Ising network of six spins with a staggered mode

With Pauli matrices X, Y, Z, and no cut-off on the quanta, whose energy is the unit,
H = h + a†a + gV(a + a†), g = 0.4,
h = 0.5(X₁ + X₂ + X₃ + X₄ + X₅ + X₆) − 0.25(Z₁Z₂ + Z₁Z₅ + Z₂Z₃ + Z₂Z₄ + Z₂Z₆ + Z₃Z₄ + Z₃Z₅ + Z₄Z₅ + Z₅Z₆),
V = Z₁ − Z₂ + Z₃ + Z₄ − Z₅ + Z₆.
Enclose the lowest energy E.

Bounds are rounded outwards (lower ones down, upper ones up). Gaps come from the printed numbers.

h has the lowest level −3.421. With |A|² = A†A, dropping |a + gV|² leaves h − 0.16V² ≥ −4.889, where
V² = 6 − 2(Z₁Z₂ − Z₁Z₃ − Z₁Z₄ + Z₁Z₅ − Z₁Z₆ + Z₂Z₃ + Z₂Z₄ − Z₂Z₅ + Z₂Z₆ − Z₃Z₄ + Z₃Z₅ − Z₃Z₆ + Z₄Z₅ − Z₄Z₆ + Z₅Z₆).
The bound ignores the commutators
C = [h, V] = −i(Y₁ − Y₂ + Y₃ + Y₄ − Y₅ + Y₆),
D = [V, C] = −2(X₁ + X₂ + X₃ + X₄ + X₅ + X₆),
C†C = 6 − 2(Y₁Y₂ − Y₁Y₃ − Y₁Y₄ + Y₁Y₅ − Y₁Y₆ + Y₂Y₃ + Y₂Y₄ − Y₂Y₅ + Y₂Y₆ − Y₃Y₄ + Y₃Y₅ − Y₃Y₆ + Y₄Y₅ − Y₄Y₆ + Y₅Y₆).

Eigenstates have ⟨[H, Va]⟩ = ⟨(C − V)a − gV²⟩ = 0. Adding cg times this and its adjoint turns the square into |a + g(1 − c)V − gcC|², and leaves h − g²[(1 + c²)V² − c(1 − c)D + c²C†C]. Its lowest level, a lower bound on E for any c, is at least −4.860 at c = 0.03, −4.846 at 0.05, −4.834 at 0.1, −4.855 at 0.15 and −4.912 at 0.2 (near the best of eleven values tried, 10 ms in all). For c = 0.1 the operator is
h − 0.1616V² + 0.0144D − 0.0016C†C = −0.9792 + 0.4712(X₁ + X₂ + X₃ + X₄ + X₅ + X₆) + 0.0032(Y₁Y₂ − Y₁Y₃ − Y₁Y₄ + Y₁Y₅ − Y₁Y₆ + Y₂Y₃ + Y₂Y₄ − Y₂Y₅ + Y₂Y₆ − Y₃Y₄ + Y₃Y₅ − Y₃Y₆ + Y₄Y₅ − Y₄Y₆ + Y₅Y₆) + 0.0732(Z₁Z₂ + Z₁Z₅ + Z₂Z₃ + Z₂Z₄ + Z₂Z₆ + Z₃Z₅ + Z₄Z₅ + Z₅Z₆) − 0.3232(Z₁Z₃ + Z₁Z₄ + Z₁Z₆ + Z₂Z₅ + Z₃Z₆ + Z₄Z₆) − 0.5732Z₃Z₄.

The adiabatic bound works with the coordinate q = (a + a†)/2 instead. The zero-point energy of an oscillator of frequency κ gives a†a ≥ (1 − κ²)q² − (1 − κ)/2, and what is left can be minimized at each q. The lowest level of h + 0.8qV is concave in q, so it lies above its chords, and its slope is at most 4.8 in size. At q = 0, ±0.4, …, ±2.8 it is at least −3.421, −3.828, −4.551, −5.577, −6.959, −8.584, −10.333, −12.145. With κ = 0.05 the worst piece is 0.161 − 4.3725q + 0.9975q² − 0.475, at q ≈ 2.192, so E ≥ −5.106. A finer and wider grid gives −5.095 at κ = 0.05, and a coherent state at q = 2.2 gives E ≤ −4.607.

Ritz gives −3.734 with 1 quantum, −3.908 with 2, −4.171 with 4, −4.559 with 8 and −4.67074 with 16. From below, E ≥ x if every 64×64 pivot Fₙ = h + n − x − (n + 1)g²VFₙ₊₁⁻¹V is positive, where a completed square shows Fₙ ≥ n/2 for large n. With that and Ritz at 34 quanta, E is in [−4.6709274, −4.6709273] (0.1 s). Relative to the shift from h's level (≈ 1.25) the gaps are 17% (square), 13% (commutator) and 34% (adiabatic).

uncertified means | h | V² | D | C†C
lowest level at c = 0 | −0.99 | 24.36 | 7.31 | 3.05
at c = 0.1 | −0.71 | 26.06 | 6.71 | 3.44
Ritz state, with ⟨a†a⟩ ≈ 4.4 | −0.13 | 28.94 | 5.27 | 6.25

As g varies, with the lower bounds on the left:
g | square | commutator (c) | adiabatic (κ) | E | coherent state
0.1 | −3.461 | −3.451 (0.2) | −3.488 (0.88) | [−3.442, −3.441] | −3.420
0.2 | −3.593 | −3.550 (0.25) | −3.653 (0.65) | [−3.514, −3.513] | −3.423
0.3 | −3.885 | −3.789 (0.2) | −3.921 (0.4) | [−3.684, −3.683] | −3.544
0.4 | −4.889 | −4.834 (0.1) | −5.095 (0.05) | [−4.671, −4.670] | −4.607
0.6 | −11.463 | −11.454 (0.02) | −11.913 (0) | [−11.418, −11.417] | −11.407
0.8 | −21.420 | −21.416 (0.01) | −21.896 (0) | [−21.398, −21.397] | −21.394